Bose–Bose mixture on the dice lattice at filling 1/4 + 1/4

Each site of the infinite dice lattice (a triangular array of A sites, with a B site in every triangle joined to its corners) holds any number of bosons a and b, with n = n_a + n_b. An A site (1/3 of all) has 6 neighbours, and a B site has 3 neighbours.
H = −Σ_⟨ij⟩ K_ij + Σ u_i, with K_ij = a_i†a_j + b_i†b_j + h.c. and u = 15n_a(n_a − 1) + 15n_b(n_b − 1) + (15/2)n_a n_b.
Bound e, the lowest energy per site at mean density ⟨n_a⟩ = 1/4 and ⟨n_b⟩ = 1/4.

Bounds and percentage ranges are rounded outwards (lower ends down, upper ends up), and the tail's coefficients down. Gaps and other percentages come from the printed numbers.

Anderson's bound writes H as a sum of overlapping cluster Hamiltonians h, each at least its lowest level. A chemical potential handles the density: replacing u by v = u + 1.4n shifts e by 0.7. Each h conserves N = Σ n, so small N can be diagonalized (levels at or near the minimum are rounded down, to certified floors). For the tail of large N, h is bounded by a sum of one-site floors, since ±K_ij ≤ n_i + n_j, and minimizing over the composition gives u ≥ (75/8)n² − 15n.
A bond, from A to B, has h = −K₁₂ + (1/6)v₁ + (1/3)v₂. On |0, ab⟩, |b, a⟩, |a, b⟩, |ab, 0⟩ it is [103/30, −1, −1, 0; −1, 0.7, 0, −1; −1, 0, 0.7, −1; 0, −1, −1, 103/60]. For N = 0…3 the lowest levels, with their (N_a, N_b), are 0, −0.6568 (1, 0), −0.64 (1, 1), 1.114 (2, 1). For whole n the floor is 1.5625n² − (49/15)n ≥ 5n − 10.7375 on A and 3.125n² − (83/15)n ≥ 5n − 257/30 on B, so h ≥ 5N − 19.305, which is at least 0.695 from N = 4 on. So e ≥ −0.7 + 2 × (−0.6568) ≥ −2.014.

For the star of bonds around an A site, let h be u + 1.25n at the centre, plus the mean of 2u + 2.5n − 6K over its 6 neighbours. For N = 0…7 the lowest levels, with their (N_a, N_b), are 0, −1.651 (1, 0), −2.568 (1, 1), −2.7968 (2, 1), −2.7975 (2, 2), −2.378 (3, 2), −1.644 (3, 3), −0.321 (4, 3), and none is below 1.623 from there to N = 12. For whole n the floor is 9.375n² − 19.75n ≥ 6n − 16.375 on the centre and 3.125n² − (67/12)n ≥ 6n − 32/3 on each of 6 tips, so h ≥ 6N − 80.375, which is at least −2.375 from N = 13 on. The stars add up to H with u replaced by u + 1.25n, so e ≥ −0.625 + 1/3 × (−2.7975) ≥ −1.558.

Trial states bound e from above. The best Gutzwiller product of one-site states that was found has probabilities P(0), P(1), … ≈ 0.457, 0.498, 0.044, 0.001, <0.001, … with |⟨a⟩| = 0.48 and |⟨b⟩| = 0.48 on A, and 0.560, 0.425, 0.015, <0.001, … with |⟨a⟩| = 0.42 and |⟨b⟩| = 0.42 on B. From its unrounded amplitudes, on-site energy 0.26 and hopping −1.598 give e ≤ −1.338. Products of clusters of 2 and 1 sites, holding 1/6 of the bonds, give −1.348. Those of 3 sites, holding 1/3 of the bonds, give −1.359.

In the table, a cluster's bonds first have equal weights within a class, each with its share of its ends. Then each u, n_a, n_b and bond gets its own weight. The chemical potential is optimized for every entry. Sectors up to the listed N (lower for a row's smaller clusters) are certified one by one, on symmetric states, which hold the lowest level by Perron–Frobenius. Gaps from the reweighted bounds to −1.359 are relative to T = 1.61, the size of the hopping energy in the cluster product.
clusters | sites | N ≤ | states in the largest sector | e ≥ (equal) | e ≥ (reweighted) | gap | seconds
bonds | 2 | 18 | 100 | −2.013 | −2.013 | 41% | 0.7
pairs of adjacent bonds | 3, 3 | 7 | 78 | −1.812 | −1.796 | 27% | 0.6
4-rings | 4 | 8 | 349 | −1.738 | −1.738 | 24% | 0.4
stars | 7, 4 | 14 | 11984 | −1.608 | −1.558 | 12% | 12

Once averaged over the lattice's symmetries, a state has the same ⟨n⟩, ⟨u⟩ and ⟨K⟩ throughout each class, and reweighting exploits that. The optimum of the equally weighted stars has these uncertified averages:
part | averages | its best share of the class's u or K
α: 1 A site of degree 6 | ⟨n⟩ = 0.64, ⟨u⟩ = 0.50 | 0.99
β: 6 B sites of degree 1 | ⟨n⟩ = 0.43, ⟨u⟩ = 0.12 | 1.00
6 bonds α–β | ⟨K⟩ = 0.90 | 1.00
γ: 1 B site of degree 3 | ⟨n⟩ = 0.50, ⟨u⟩ = 0.15 | <0.01
δ: 3 A sites of degree 1 | ⟨n⟩ = 0.50, ⟨u⟩ = 0.21 | 0.01
3 bonds γ–δ | ⟨K⟩ = 0.94 | <0.01
After reweighting, and leaving out any cluster whose bonds get almost no weight, ⟨u⟩ = 0.50 on A sites, ⟨u⟩ = 0.12 on B sites and ⟨K⟩ = 0.90 on bonds. Leaving the weights of n, of u or of the bonds unoptimized gives −1.589, −1.594 or −1.597. With all weights free, also making equivalent sites agree on every P(n) up to n = 4 adds nothing visible. Thus −1.558 ≤ e ≤ −1.359, and the Gutzwiller bound is too high by 1.3% to 14% of T.

With the hopping scaled by s, using reweighted 4-rings:
s | e ≥ | Gutzwiller e ≤
1/4 | −0.385 | −0.273
1/2 | −0.813 | −0.592
3/4 | −1.266 | −0.950
5/4 | −2.222 | −1.747
3/2 | −2.714 | −2.174
2 | −3.715 | −3.063
As e is concave in s, the true hopping energy at s = 1 is at least (−3.715 + 1.359)/1 = −2.356 and at most (−1.359 + 0.385)/0.75 < −1.298.